Boundary terms in a cluster bound for the infinite-U Hubbard model on the comb at n = 5/6

Spin-½ electrons move on an infinite one-dimensional lattice with sites A and B in each cell, and the operators c are projected so that no site is doubly occupied. Each cell's bonds, with the far end's cell offset in brackets, are of two types:
  α (backbone): A–A(1), with t = 1
  β (teeth): A–B, with t = 1.5
Coordination numbers are 3 for A, and 1 for B.

  H = −Σ_bonds t T_ij,

with T_ij = Σ_σ (c†_iσ c_jσ + h.c.) and n_i = n_i↑ + n_i↓. There are n = 5/6 electrons per site, or 5/3 per cell, and e is the ground-state energy per site.

Take the cluster A0 A1 B1 A2 B2 A3, with sites numbered 1 to 6 in that order. Sites are named by position, so B1 is site B of cell 1. Which equalities between the means of equivalent operators raise its lower bound on e most, starting from equal weights?

Bounds are rounded outwards (lower ones down, upper ones up). Gaps and percentages come from the printed numbers.

Averaging a ground state over the lattice's symmetries keeps its energy and gives equivalent terms equal means. So if a cluster operator h has the same total coefficient, for each type of term, as one cell of H − μ Σ n_i, then 2e − (5/3)μ = ⟨h⟩, which is at least the lowest level λ of h over all sectors of particle number and Sᶻ. Each bound has its own best μ, and a cluster's means refer to a mixture of the lowest states of h with the right density. The cluster has the bonds α 12 24 46, β 23 45. Equal weights give
  h = −(1/3)(T_12 + T_24 + T_46) − 0.75(T_23 + T_45) − μ[0.25(n_1 + n_2 + n_4 + n_6) + 0.5(n_3 + n_5)],
and e ≥ −0.5182 at μ ≈ 1.95. The largest sector has 90 states. Some of the means that should agree are (uncertified)
  T_12 0.296, T_24 0.648;
  n_1 0.938, n_2 0.632.

Upper bounds come from trial states. Uncorrelated sites, filled at random, have energy 0. A Fermi sea with one fixed spin direction on each site (a net spin of 0.42 per site) gives e ≤ −0.4241. Matrix-product states of bond dimension 16, 40 and 100 give e ≤ −0.4248, −0.4254 and −0.4258. A gap is the distance from a lower bound to −0.4258, relative to the energy 0.4258 gained over the uncorrelated sites.

If operators F and G are equivalent in the lattice, a multiple of F − G may be added to h, and the best one forces ⟨F⟩ = ⟨G⟩. Below, operators are averaged over the permutations generated by (1 6)(2 4)(3 5). We write S_i for the spin at i. For the five types of operator whose means disagree most, among simple ones on up to three orbitals, imposing just the most violated relation gives
  n_1 T_24 − n_2 T_46, with mean 0.380: e ≥ −0.4763;
  T_24 − T_12, with mean 0.352: e ≥ −0.4860;
  n_3 T_24 − n_3 T_12, with mean 0.347: e ≥ −0.4862;
  n_1 − n_2, with mean 0.306: e ≥ −0.4511;
  n_1 n_3 − n_2 n_5, with mean 0.292: e ≥ −0.4534.
Each step below makes such trials and keeps the best, reoptimizing all coefficients. An arrow is a translation, and ~ another symmetry.
step | F | G | their sites | ⟨F⟩, ⟨G⟩ before | both after | lower bound | its rise as a share of the starting gap
1 | n_1 | n_2 | A0 → A1 | 0.938, 0.632 | 0.757 | −0.4511 | 73%
2 | n_2 T_13 | n_2 T_34 | A1 A0 B1 ~ A1 B1 A2 | −0.008, −0.088 | −0.042 | −0.4511 | 0%
3 | n_3 T_12 | n_3 T_24 | B1 A0 A1 ~ B1 A1 A2 | 0.470, 0.434 | 0.455 | −0.4502 | 1.0%
4 | S_1·S_3 | S_2·S_5 | A0 B1 → A1 B2 | −0.017, −0.062 | −0.077 | −0.4502 | 0%
5 | n_2 S_3·S_4 | n_2 S_1·S_3 | A1 B1 A2 ~ A1 A0 B1 | −0.028, −0.036 | −0.126 | −0.4502 | 0%

Steps 2, 3, 4 and 5 bring in operators that h did not contain. Rounded to three decimals, the final certificate, at μ = 2.061, adds to h
  0.82(n_1 − n_2) + 0.008(n_2 T_13 − n_2 T_34) + 0.106(n_3 T_12 − n_3 T_24) + 0.019(S_1·S_3 − S_2·S_5) + 0.019(n_2 S_3·S_4 − n_2 S_1·S_3).
With 0, 1, 2, … electrons the lowest levels are about 0.00, −1.94, −3.57, −4.09, −4.335, −4.335, −4.12. The proved minimum gives e ≥ [−4.3355 + 2.061 × 5/3]/2 ≥ −0.4503. A separate certificate, not shown, has less rounded coefficients, and its own minimum over all particle numbers gives −0.4502.

Optimizing the weights of H's terms imposes 2 relations and gives −0.4502. Whole families, with S_ij = ½ c†_i σ c_j + h.c. (σ being the Pauli matrices), add to that:
family | more relations | lower bound | share of that gap closed
+ n_k S_i·S_j | 5 | −0.4501 | 0.4%
+ n_i n_j | 2 | −0.4501 | 0.4%
+ n_k T_ij | 5 | −0.4501 | 0.4%
+ S_k·S_ij | 5 | −0.4501 | 0.4%
+ the families on up to two orbitals together | 5 | −0.4501 | 0.4%
+ the families on up to three orbitals together | 21 | −0.4498 | 1.6%
The single families' largest mismatches at the optimized weights are n_1 S_2·S_3 −0.024 against n_2 S_4·S_5 −0.062; n_2 n_5 0.670 against n_1 n_3 0.669; n_2 T_13 −0.012 against n_2 T_34 −0.085; S_3·S_24 −0.044 against S_3·S_12 −0.099.
The families n_k n_i n_j, T_ij and S_i·S_j, with four relations in all, gain next to nothing alone and have no row. The last row took 0.3 s from a warm start, and the five chosen relations reach 99.4% of its gain over their starting point.

The gap 0.0240 of the best bound splits among the terms of H by the difference of their uncertified means:
term | coefficient per site | mean in the bound | in the best trial state | part of the gap
T_ij on α bonds | −0.5 | 0.4554 | 0.4148 | 0.020
T_ij on β bonds | −0.75 | 0.2961 | 0.2913 | 0.004

Result: −0.4498 ≤ e ≤ −0.4258, a gap of 5.6%. The lower bound comes from adding the families on up to three orbitals together, by a separate certificate that is not shown.